Casimir bounds for Mn₁₄ as a 14-site fragment of the honeycomb lattice

Sites 1, 3, 4, 5, 7, 10, 12, 14 are Mn⁴⁺ (s = 3/2); sites 2, 6, 8, 9, 11, 13 are Mn³⁺ (s = 2). H = Σ J Sᵢ·Sⱼ over 15 bonds (model values, cm⁻¹):
J = 40 on 1–2, 2–3, 3–6, 5–6, 5–8, 9–10, 9–12, 10–13, 11–12, 13–14
J = 20 on 6–9, 8–11
J = −20 on 3–4, 4–7, 7–10
Bound E₀, the lowest of its 1.0×10⁹ energies, by splitting H into solvable pieces.

Bounds are rounded outwards (lower ones down, upper ones up). Gaps, the slack and its shares come from the printed numbers.

If H is a sum of pieces, E₀ is at least the sum of their lowest eigenvalues. S(A) sums the spins on the sites A, so S(A)² = Σ s(s+1) + 2Σ Sᵢ·Sⱼ. Two such spins of sizes a and b, coupled to c (written a ⊗ b → c), have S(A)·S(B) = [c(c+1) − a(a+1) − b(b+1)]/2. Images are under (1 14)(2 13)(3 10)(4 7)(5 12)(6 9)(8 11).

Minimizing each bond, E₀ ≥ −10×40×(3/2)×(2 + 1) − 3×20×(3/2)×(3/2) − 2×20×2×(2 + 1) = −2175. That would need S₆·S(3,5,9) = −2×4.5 − 6 = −15, below its minimum −12.

A star is a site with some of its neighbours. A linear program shares the couplings among stars:
  10 S₆·S(3,5,9) ≥ −10×2×(5 + 1) = −120; likewise S₉·S(6,10,12)
  10 S₂·S(1,3) ≥ −10×2×(3 + 1) = −80; likewise S₁₃·S(10,14)
  30 S₃·S(2,6) ≥ −30×(3/2)×(4 + 1) = −225; likewise S₁₀·S(9,13)
  30 S₅·S(6,8) ≥ −30×(3/2)×(4 + 1) = −225; likewise S₁₂·S(9,11)
  10 S₈·S(5,11) ≥ −10×2×(7/2 + 1) = −90; likewise S₁₁·S(8,12)
  30 S₁·S₂ ≥ −30×(3/2)×(2 + 1) = −135; likewise S₁₃·S₁₄
  −20 S₃·S₄ ≥ −20×(3/2)×(3/2) = −45; likewise S₇·S₁₀
  −20 S₄·S₇ ≥ −20×(3/2)×(3/2) = −45
Pairs in several pieces get their full J: 30 + 10 = 40 on 1–2, 2–3, 3–6, 5–6, 5–8; 2×10 = 20 on 6–9, 8–11 (and pairs equivalent by symmetry). So E₀ ≥ −2×120 − 2×80 − 2×225 − 2×225 − 2×90 − 2×135 − 2×45 − 45 = −1885.

Any state's mean energy bounds E₀ from above. A collinear state with 2, 6, 8, 10, 12, 14 down frustrates 7–10 and gives −10×120 − 2×80 − 2×45 + 45 = −1405. In a coupled state Sᵢ acts as gᵢS(A) (projection theorem), with g = 1 at first. Joining A to B adds the energy K times the product S(A)·S(B), where K = Σ J gᵢgⱼ over the bonds between them:
  Align S(1,3) to 3: g = 1/2.
  Align S(4,7) to 3: g = 1/2, inner bonds −20×2.25 = −45.
  Align S(6,8) to 4: g = 1/2.
  Align S(9,11) to 4: g = 1/2.
  Align S(10,14) to 3: g = 1/2.
  S(10,14) with S₁₃, 3 ⊗ 2 → 1: product (2 − 12 − 6)/2 = −8, K = 2×40×(1/2) = 40, energy −320; g scales by (12 − 8)/2 = 2 and −1.
  S(10,13,14) with S₁₂, 1 ⊗ 3/2 → 5/2: product (8.75 − 2 − 3.75)/2 = 1.5, K = 0, energy 0; g scales by (2 + 1.5)/8.75 = 2/5 and 3/5.
  S(9,11) with S(10,12,13,14), 4 ⊗ 5/2 → 3/2: product (3.75 − 20 − 8.75)/2 = −12.5, K = 40×(2/5)×(1/2) + 2×40×(1/2)×(3/5) = 32, energy −400; g scales by (20 − 12.5)/3.75 = 2 and −1.
  S₅ with S(9…14), 3/2 ⊗ 3/2 → 3: product (12 − 3.75 − 3.75)/2 = 2.25, K = 0, energy 0; g scales by 1/2 and 1/2.
  S(1,3) with S₂, 3 ⊗ 2 → 1: product (2 − 12 − 6)/2 = −8, K = 2×40×(1/2) = 40, energy −320; g scales by (12 − 8)/2 = 2 and −1.
  S(1,2,3) with S(6,8), 1 ⊗ 4 → 3: product (12 − 2 − 20)/2 = −5, K = 40×(1/2) = 20, energy −100; g scales by (2 − 5)/12 = −1/4 and 5/4.
  S(1,2,3,6,8) with S(5,9…14), 3 ⊗ 3 → 0: product (0 − 12 − 12)/2 = −12, K = 2×40×(1/2)×(5/8) + 2×20×(1/2)×(5/8) = 37.5, energy −450.
So E₀ ≤ −45 − 2×320 − 400 − 100 − 450 = −1635, with S = 3 carried by S(4,7).

method | certified E₀ | relative gap to −1735.3
15 bonds | ≥ −2175.0 | 25%
+ 24 stars | ≥ −1885.0 | 8.6%
+ mixtures of S(A)², S(B)², S(A)·S(B) on pairs, ≤ 6 connected sites, stars or bicliques (0.8 s) | ≥ −1867.7 | 7.6%
SDP, ⟨O†O⟩ ≥ 0 for O linear in the spins (49 moments, <0.1 s) | ≥ −2278.9 | 31%
SDP, O quadratic (2177 moments, 6 s) | ≥ −1749.7 | 0.83%
collinear | ≤ −1405.0 | 19%
coupled | ≤ −1635.0 | 5.8%
matrix-product state (80 multiplets kept, S = 3, 4 s) | ≤ −1735.3 | 0

Uncertified ⟨Sᵢ·Sⱼ⟩, averaged over images, in the matrix-product state (coupled state in brackets): −4.21 (−4.00) on 1–2, −3.50 (−4.00) on 2–3, 1.30 (0.00) on 3–4, −3.45 (−2.50) on 3–6, 1.86 (2.25) on 4–7, −3.51 (−3.75) on 5–6, −3.77 (−3.75) on 5–8, −3.84 (−3.75) on 6–9, −4.72 (−3.75) on 8–11. The last split's slack, −1735.3 + 1885 = 149.7, divides among its pieces by how far their means in that state (from unrounded correlations) exceed their minima:
piece | mean | minimum | share with images
−20 S₃·S₄ | −26 | −45 | 25%
30 S₃·S(2,6) | −208.6 | −225 | 22%
10 S₆·S(3,5,9) | −108 | −120 | 16%
30 S₁·S₂ | −126.3 | −135 | 12%
30 S₅·S(6,8) | −218.3 | −225 | 9%
10 S₈·S(5,11) | −84.9 | −90 | 7%
−20 S₄·S₇ | −37.1 | −45 | 5%
10 S₂·S(1,3) | −77.1 | −80 | 4%